BC⁹⁺ at a bond length of 0.12: a two-sided bound from Temple's inequality, with a James–Coolidge function

Electrons 1 and 2 move around two fixed nuclei on the z axis: A, of charge 6, at z = −0.06, and B, of charge 5, at z = 0.06. Electron 1's distances from them are a₁ and b₁, electron 2's are a₂ and b₂, u is the distance between the electrons, and ∇ acts on the coordinates of both. E is the ground-state energy. In atomic units, without the constant Coulomb energy between A and B,
  H = −∇²/2 + V, with V = −6/a₁ − 6/a₂ − 5/b₁ − 5/b₂ + 1/u.
The task is to bound E from both sides, without a basis set. Proved bounds are rounded outwards at each step, starting from unrounded values, and the window comes from the printed bounds.

Use the prolate spheroidal coordinates λ₁ = (a₁ + b₁)/0.12 and μ₁ = (a₁ − b₁)/0.12, let p₁ = λ₁² − μ₁², and likewise for electron 2, so that V = 1/u − 550λ₁/(3p₁) − 550λ₂/(3p₂) + 50μ₁/(3p₁) + 50μ₂/(3p₂). The ground state is unique and positive, so it is a function of λ₁, μ₁, λ₂, μ₂ and u that is symmetric in 1 and 2. With Δ = ∇²,
  |∇λ₁|² = 2500(λ₁² − 1)/(9p₁), |∇μ₁|² = 2500(1 − μ₁²)/(9p₁), |∇u|² = 2, Δλ₁ = 5000λ₁/(9p₁), Δμ₁ = −5000μ₁/(9p₁), Δu = 4/u,
  ∇λ₁·∇u = (λ₁(p₁ − λ₂² − μ₂² + 2500u²/9) + 2λ₂μ₁μ₂)/(2up₁),
  ∇μ₁·∇u = −(μ₁(−p₁ − λ₂² − μ₂² + 2500u²/9) + 2λ₁λ₂μ₂)/(2up₁),
and likewise with 1 and 2 exchanged. The other products of gradients are 0.

Let E₁ be the next level among states of this form. On these states (H − E)(H − E₁) ≥ 0, as no level lies between. For a trial state with mean ⟨H⟩ < E₁ and variance σ² = ⟨H²⟩ − ⟨H⟩², that gives
  ⟨H⟩ − σ²/(E₁ − ⟨H⟩) ≤ E ≤ ⟨H⟩ (Temple's inequality).
E₁ may be replaced by a proved lower bound that is still above ⟨H⟩, but not by a variational estimate, which is too high. So first bound E₁ from below.

Leaving out the repulsion can only lower each level, and leaves sums of two orbital energies. The two orbitals have opposite angular momenta about the axis, and a larger angular momentum costs more. The lowest such state of this form is 1σ², and every other is at least as high as 1σ2σ or 1π².

To bound the orbital energies from below, let T = (k² − ∇²)/2 for one electron, and let −U be its attraction to the nuclei. By the Birman–Schwinger principle, it has as many levels below −k²/2 as kT⁻¹U has eigenvalues above k. For one nucleus of charge Z, that operator's eigenvalues are Z/n, and its eigenfunctions are the Sturmians of shell n, which are hydrogen-like orbitals that all have the exponent k. Keep the shells n ≤ N on each nucleus, and raise its other eigenvalues to Z/(N + 1). The result is the constant 11/(N + 1) plus an operator of finite rank, whose eigenvalues come from the Sturmians' overlaps, such as (1 + kR) exp(−kR) for two 1s Sturmians a distance R apart. Solving for k, separately for each parity in x and y, gives these lower bounds:
  orbital | N = 1 | N = 2 | N = 3
  1σ | −50.81 | −49.92 | −49.72
  2σ | −17.63 | −16.21 | −16.09
  1π | −15.14 | −14.81 | −14.77
Those for N = 3 were verified in interval arithmetic. They give −65.81 for 1σ2σ and −29.54 for 1π², which proves E₁ ≥ −65.81.

Now take ψ = P exp(−S), with P a polynomial and S = α(λ₁ + λ₂) + β(μ₁ + μ₂). Then
  Hψ = (WP + ∇S·∇P − ΔP/2) exp(−S), with W = V + ΔS/2 − |∇S|²/2.
If every term of P has a factor 1 + u/2 or u², the pole 1/u cancels. The variance is the mean square of Hψ/ψ − ⟨H⟩, the deviation of the local energy. The tables of regions show where that is large, but do not steer the search. Each round screens the unused terms in a fixed list of 46, with rough integrals and exponents. It shortlists the three that look best and, at random, up to three that look poorer, optimizes these more accurately, and keeps whichever gives the least σ². From round 4 on, it also keeps the runner-up, not counting near-ties, if that cuts σ² by a further 12% or so. For each state that is kept, P is optimized again after S is rounded. These rounds are only computed, and the last state is then treated rigorously.

Start with S = 0.57(λ₁ + λ₂) + 0.07(μ₁ + μ₂) and P = 1 + u/2.
Then ⟨H⟩ ≈ −93.50 and σ² ≈ 82. Temple's correction is about 82/28 ≈ 2.9.

Round 1. Of five regions, which may overlap, these have the largest shares of the variance:
  region | probability | share of σ² | mean deviation there
  u < 0.1 | 7% | 19% | −1
  an electron within 0.05 of a nucleus | 14% | 66% | −6
  μ₁μ₂ > 0.4 | 10% | 23% | −9
With the parameters that minimize σ² for each shortlisted term:
  term | its coefficient | ⟨H⟩ | σ²
  (1 + u/2)(λ₁μ₂² + λ₂μ₁²) | 0.014 | −93.58 | 23.2
  (1 + u/2)(λ₁² + λ₂²) | no gain (meaning under about 1%)
  (1 + u/2)(μ₁² + μ₂²) | 0.058 | −93.60 | 6.37
  (1 + u/2)(λ₁μ₁² + λ₂μ₂²) | 0.044 | −93.53 | 22.4
Keep (1 + u/2)(μ₁² + μ₂²). Rounded, S = 0.56(λ₁ + λ₂) + 0.06(μ₁ + μ₂) and P = (1 + u/2)(1 + 0.06(μ₁² + μ₂²)).
Then ⟨H⟩ ≈ −93.60 and σ² ≈ 6.5. Temple's correction is about 6.5/28 ≈ 0.23.

Round 2. Of five regions, which may overlap, these have the largest shares of the variance:
  region | probability | share of σ² | mean deviation there
  u < 0.1 | 7% | 22% | −3.1
  an electron within 0.05 of a nucleus | 14% | 26% | 0.6
  an electron over 0.3 from both nuclei | 15% | 20% | 1.9
With the parameters that minimize σ² for each shortlisted term:
  term | its coefficient | ⟨H⟩ | σ²
  (1 + u/2)(μ₁²μ₂ + μ₁μ₂²) | no gain
  u² | −0.60 | −93.65 | 2.26
  (1 + u/2)(λ₁λ₂μ₁ + λ₁λ₂μ₂) | no gain
  u³ | −0.75 | −93.63 | 4.15
  u²(λ₁ + λ₂) | −0.047 | −93.64 | 3.95
Keep u². Rounded, S = 0.554(λ₁ + λ₂) + 0.062(μ₁ + μ₂) and P = (1 + u/2)(1 + 0.06(μ₁² + μ₂²)) − 0.6u².
Then ⟨H⟩ ≈ −93.65 and σ² ≈ 2.3. Temple's correction is about 2.3/28 ≈ 0.082.

Round 3. Of five regions, which may overlap, these have the largest shares of the variance:
  region | probability | share of σ² | mean deviation there
  an electron within 0.05 of a nucleus | 14% | 42% | 0.5
  an electron over 0.3 from both nuclei | 14% | 21% | 0.5
  μ₁μ₂ > 0.4 | 11% | 20% | 0.1
With the parameters that minimize σ² for each shortlisted term:
  term | its coefficient | ⟨H⟩ | σ²
  (1 + u/2)(λ₁² + λ₂²) | −0.0012 | −93.65 | 1.90
  u³ | 0.42 | −93.65 | 2.05
  u⁴ | 0.35 | −93.64 | 2.11
  u⁴(μ₁ + μ₂) | no gain
Keep (1 + u/2)(λ₁² + λ₂²). Rounded, S = 0.55(λ₁ + λ₂) + 0.06(μ₁ + μ₂) and P = (1 + u/2)(1 + 0.059(μ₁² + μ₂²) − 0.001(λ₁² + λ₂²)) − 0.5u².
Then ⟨H⟩ ≈ −93.65 and σ² ≈ 2.0. Temple's correction is about 2.0/28 ≈ 0.071.

Round 4. Of five regions, which may overlap, these have the largest shares of the variance:
  region | probability | share of σ² | mean deviation there
  u < 0.1 | 7% | 23% | −1.5
  an electron within 0.05 of a nucleus | 14% | 39% | within ±0.05
  μ₁μ₂ > 0.4 | 11% | 22% | −0.2
With the parameters that minimize σ² for each shortlisted term:
  term | its coefficient | ⟨H⟩ | σ²
  u²(λ₁² + λ₂²) | 0.0041 | −93.65 | 1.43
  (1 + u/2)(μ₁ + μ₂) | no gain
  (1 + u/2)(λ₁³ + λ₂³) | 0.00033 | −93.65 | 1.40
One more, within 2% of the best, is left out of the table.
Keep (1 + u/2)(λ₁³ + λ₂³). Rounded, S = 0.542(λ₁ + λ₂) + 0.062(μ₁ + μ₂) and P = (1 + u/2)(1 + 0.058(μ₁² + μ₂²) − 0.004(λ₁² + λ₂²) + 0.0003(λ₁³ + λ₂³)) − 0.5u².
Then ⟨H⟩ ≈ −93.65 and σ² ≈ 1.4. Temple's correction is about 1.4/28 ≈ 0.050.

Round 5. Of five regions, which may overlap, these have the largest shares of the variance:
  region | probability | share of σ² | mean deviation there
  an electron within 0.05 of a nucleus | 14% | 41% | within ±0.05
  an electron over 0.3 from both nuclei | 14% | 28% | within ±0.05
  μ₁μ₂ > 0.4 | 11% | 24% | within ±0.05
With the parameters that minimize σ² for each shortlisted term:
  term | its coefficient | ⟨H⟩ | σ²
  u²(λ₁ + λ₂) | 0.031 | −93.65 | 1.11
  u³ | 0.51 | −93.65 | 1.08
  (1 + u/2)(λ₁μ₁ + λ₂μ₂) | no gain
  u²(μ₁² + μ₂²) | −0.059 | −93.65 | 1.18
Keep u³. Rounded, S = 0.541(λ₁ + λ₂) + 0.062(μ₁ + μ₂) and P = (1 + u/2)(1 + 0.058(μ₁² + μ₂²) − 0.0042(λ₁² + λ₂²) + 0.00028(λ₁³ + λ₂³)) − 0.7u² + 0.5u³.
Then ⟨H⟩ ≈ −93.65 and σ² ≈ 1.1. Temple's correction is about 1.1/28 ≈ 0.039.

Round 6. With the parameters that minimize σ² for each shortlisted term:
  term | its coefficient | ⟨H⟩ | σ²
  (1 + u/2)(λ₁μ₁ + λ₂μ₂) | no gain
  (1 + u/2)(λ₁μ₂² + λ₂μ₁²) | −0.0020 | −93.653 | 0.797
  u²(μ₁² + μ₂²) | −0.066 | −93.654 | 0.788
  (1 + u/2)(λ₁ + λ₂) | 0.064 | −93.654 | 0.636
  u²(λ₁ + λ₂) | 0.013 | −93.653 | 1.06
Keep (1 + u/2)(λ₁ + λ₂). Rounded, S = 0.588(λ₁ + λ₂) + 0.062(μ₁ + μ₂) and P = (1 + u/2)(1 + 0.073(μ₁² + μ₂²) − 0.007(λ₁² + λ₂²) + 0.00046(λ₁³ + λ₂³) + 0.065(λ₁ + λ₂)) − u² + 0.6u³.
Then ⟨H⟩ ≈ −93.654 and σ² ≈ 0.65. Temple's correction is about 0.65/28 ≈ 0.023.

Round 7. Of five regions, which may overlap, these have the largest shares of the variance:
  region | probability | share of σ² | mean deviation there
  an electron within 0.05 of a nucleus | 14% | 40% | −0.3
  an electron over 0.3 from both nuclei | 14% | 23% | −0.2
  μ₁μ₂ > 0.4 | 11% | 22% | within ±0.05
With the parameters that minimize σ² for each shortlisted term:
  term | its coefficient | ⟨H⟩ | σ²
  u³(λ₁ + λ₂) | −0.058 | −93.655 | 0.555
  u⁴ | −1.2 | −93.655 | 0.558
  u³(μ₁² + μ₂²) | 0.052 | −93.655 | 0.624
  u²(λ₁² + λ₂²) | −0.0071 | −93.655 | 0.523
Keep u²(λ₁² + λ₂²). Rounded, S = 0.587(λ₁ + λ₂) + 0.062(μ₁ + μ₂) and P = (1 + u/2)(1 + 0.072(μ₁² + μ₂²) − 0.008(λ₁² + λ₂²) + 0.00067(λ₁³ + λ₂³) + 0.065(λ₁ + λ₂)) − 1.1u² + 1.3u³ − 0.007u²(λ₁² + λ₂²).
Then ⟨H⟩ ≈ −93.655 and σ² ≈ 0.54. Temple's correction is about 0.54/28 ≈ 0.019.

Round 8. With the parameters that minimize σ² for each shortlisted term:
  term | its coefficient | ⟨H⟩ | σ²
  (1 + u/2)(λ₁²λ₂ + λ₁λ₂²) | −0.000063 | −93.655 | 0.503
  (1 + u/2)(μ₁³ + μ₂³) | 0.0015 | −93.655 | 0.494
  (1 + u/2)(λ₁μ₂² + λ₂μ₁²) | 0.0014 | −93.656 | 0.473
  u²(μ₁³ + μ₂³) | 0.012 | −93.655 | 0.513
Keep (1 + u/2)(λ₁μ₂² + λ₂μ₁²). Rounded, S = 0.596(λ₁ + λ₂) + 0.062(μ₁ + μ₂) and P = (1 + u/2)(1 + 0.072(μ₁² + μ₂²) − 0.0083(λ₁² + λ₂²) + 0.0007(λ₁³ + λ₂³) + 0.08(λ₁ + λ₂) + 0.0014(λ₁μ₂² + λ₂μ₁²)) − 1.15u² + 1.4u³ − 0.007u²(λ₁² + λ₂²).
Then ⟨H⟩ ≈ −93.655 and σ² ≈ 0.49. Temple's correction is about 0.49/28 ≈ 0.018.

Round 9. Of five regions, which may overlap, these have the largest shares of the variance:
  region | probability | share of σ² | mean deviation there
  an electron within 0.05 of a nucleus | 14% | 44% | −0.3
  an electron over 0.3 from both nuclei | 14% | 21% | within ±0.05
  μ₁μ₂ > 0.4 | 11% | 22% | −0.1
With the parameters that minimize σ² for each shortlisted term:
  term | its coefficient | ⟨H⟩ | σ²
  u²(λ₁ + λ₂) | 0.080 | −93.656 | 0.395
  u³(λ₁ + λ₂) | no gain
  u²(λ₁μ₂² + λ₂μ₁²) | −0.0035 | −93.656 | 0.467
  λ₁λ₂u² | 0.0080 | −93.656 | 0.432
  (1 + u/2)(μ₁³ + μ₂³) | 0.0014 | −93.656 | 0.444
Keep u²(λ₁ + λ₂). Rounded, S = 0.604(λ₁ + λ₂) + 0.062(μ₁ + μ₂) and P = (1 + u/2)(1 + 0.073(μ₁² + μ₂²) − 0.0093(λ₁² + λ₂²) + 0.00085(λ₁³ + λ₂³) + 0.093(λ₁ + λ₂) + 0.0022(λ₁μ₂² + λ₂μ₁²)) − 1.4u² + u³ − 0.014u²(λ₁² + λ₂²) + 0.08u²(λ₁ + λ₂).
Then ⟨H⟩ ≈ −93.656 and σ² ≈ 0.40. Temple's correction is about 0.40/28 ≈ 0.014.

Round 10. With the parameters that minimize σ² for each shortlisted term:
  term | its coefficient | ⟨H⟩ | σ²
  u²(λ₁μ₁ + λ₂μ₂) | no gain
  u³(μ₁³ + μ₂³) | 0.026 | −93.656 | 0.389
  μ₁μ₂(1 + u/2) | −0.0048 | −93.656 | 0.353
Two more, within 2% of the best, are left out of the table.
Keep μ₁μ₂(1 + u/2). Rounded, S = 0.609(λ₁ + λ₂) + 0.062(μ₁ + μ₂) and P = (1 + u/2)(1 + 0.074(μ₁² + μ₂²) − 0.0095(λ₁² + λ₂²) + 0.0009(λ₁³ + λ₂³) + 0.101(λ₁ + λ₂) + 0.0027(λ₁μ₂² + λ₂μ₁²) − 0.005μ₁μ₂) − 1.6u² + 1.1u³ − 0.017u²(λ₁² + λ₂²) + 0.11u²(λ₁ + λ₂).
Then ⟨H⟩ ≈ −93.656 and σ² ≈ 0.36. Temple's correction is about 0.36/28 ≈ 0.013.

Round 11. Of five regions, which may overlap, these have the largest shares of the variance:
  region | probability | share of σ² | mean deviation there
  an electron within 0.05 of a nucleus | 14% | 47% | within ±0.05
  an electron over 0.3 from both nuclei | 14% | 19% | within ±0.05
  μ₁μ₂ > 0.4 | 11% | 24% | −0.3
With the parameters that minimize σ² for each shortlisted term:
  term | its coefficient | ⟨H⟩ | σ²
  (1 + u/2)(μ₁³ + μ₂³) | 0.0016 | −93.656 | 0.324
  (1 + u/2)(λ₁²μ₂ + λ₂²μ₁) | no gain
  u²(μ₁³ + μ₂³) | 0.017 | −93.656 | 0.340
  (1 + u/2)(λ₁μ₁² + λ₂μ₂²) | 0.0034 | −93.657 | 0.309
Keep (1 + u/2)(λ₁μ₁² + λ₂μ₂²). Rounded, S = 0.612(λ₁ + λ₂) + 0.062(μ₁ + μ₂) and P = (1 + u/2)(1 + 0.07(μ₁² + μ₂²) − 0.009(λ₁² + λ₂²) + 0.00089(λ₁³ + λ₂³) + 0.104(λ₁ + λ₂) + 0.003(λ₁μ₂² + λ₂μ₁²) − 0.005μ₁μ₂ + 0.0034(λ₁μ₁² + λ₂μ₂²)) − 1.7u² + 1.1u³ − 0.0175u²(λ₁² + λ₂²) + 0.12u²(λ₁ + λ₂).
Then ⟨H⟩ ≈ −93.656 and σ² ≈ 0.32. Temple's correction is about 0.32/28 ≈ 0.011.

Round 12. With the parameters that minimize σ² for each shortlisted term:
  term | its coefficient | ⟨H⟩ | σ²
  u⁴ | no gain
  u³(λ₁ + λ₂) | no gain
  (1 + u/2)(μ₁³ + μ₂³) | 0.0017 | −93.657 | 0.280
  u²(λ₁μ₂ + λ₂μ₁) | no gain
  u²(μ₁³ + μ₂³) | 0.017 | −93.657 | 0.295
One more, within 2% of the best, is left out of the table.
Keep (1 + u/2)(μ₁³ + μ₂³). Rounded, S = 0.611(λ₁ + λ₂) + 0.064(μ₁ + μ₂) and P = (1 + u/2)(1 + 0.07(μ₁² + μ₂²) − 0.009(λ₁² + λ₂²) + 0.00088(λ₁³ + λ₂³) + 0.102(λ₁ + λ₂) + 0.003(λ₁μ₂² + λ₂μ₁²) − 0.005μ₁μ₂ + 0.003(λ₁μ₁² + λ₂μ₂²) + 0.002(μ₁³ + μ₂³)) − 1.6u² + 1.1u³ − 0.017u²(λ₁² + λ₂²) + 0.11u²(λ₁ + λ₂).
Then ⟨H⟩ ≈ −93.656 and σ² ≈ 0.29. Temple's correction is about 0.29/28 ≈ 0.010.
One more round still finds a gain, but only 12 rounds were planned, so stop here.

For the last state kept, Neumann's expansion of 1/u reduces the integrals to one dimension, where they were enclosed in interval arithmetic. One term of (Hψ)² has a factor 1/u², which that expansion can't treat. It is the square of a vector's component along the line between the electrons, and where they are close it was bounded by the whole vector's square, which adds a little to the variance. The result is ⟨H⟩ ≈ −93.65641 and σ² ≤ 0.291. Temple's correction is at most 0.291/27.8 ≤ 0.0105, which proves −93.6670 ≤ E ≤ −93.6564, a window of 0.011.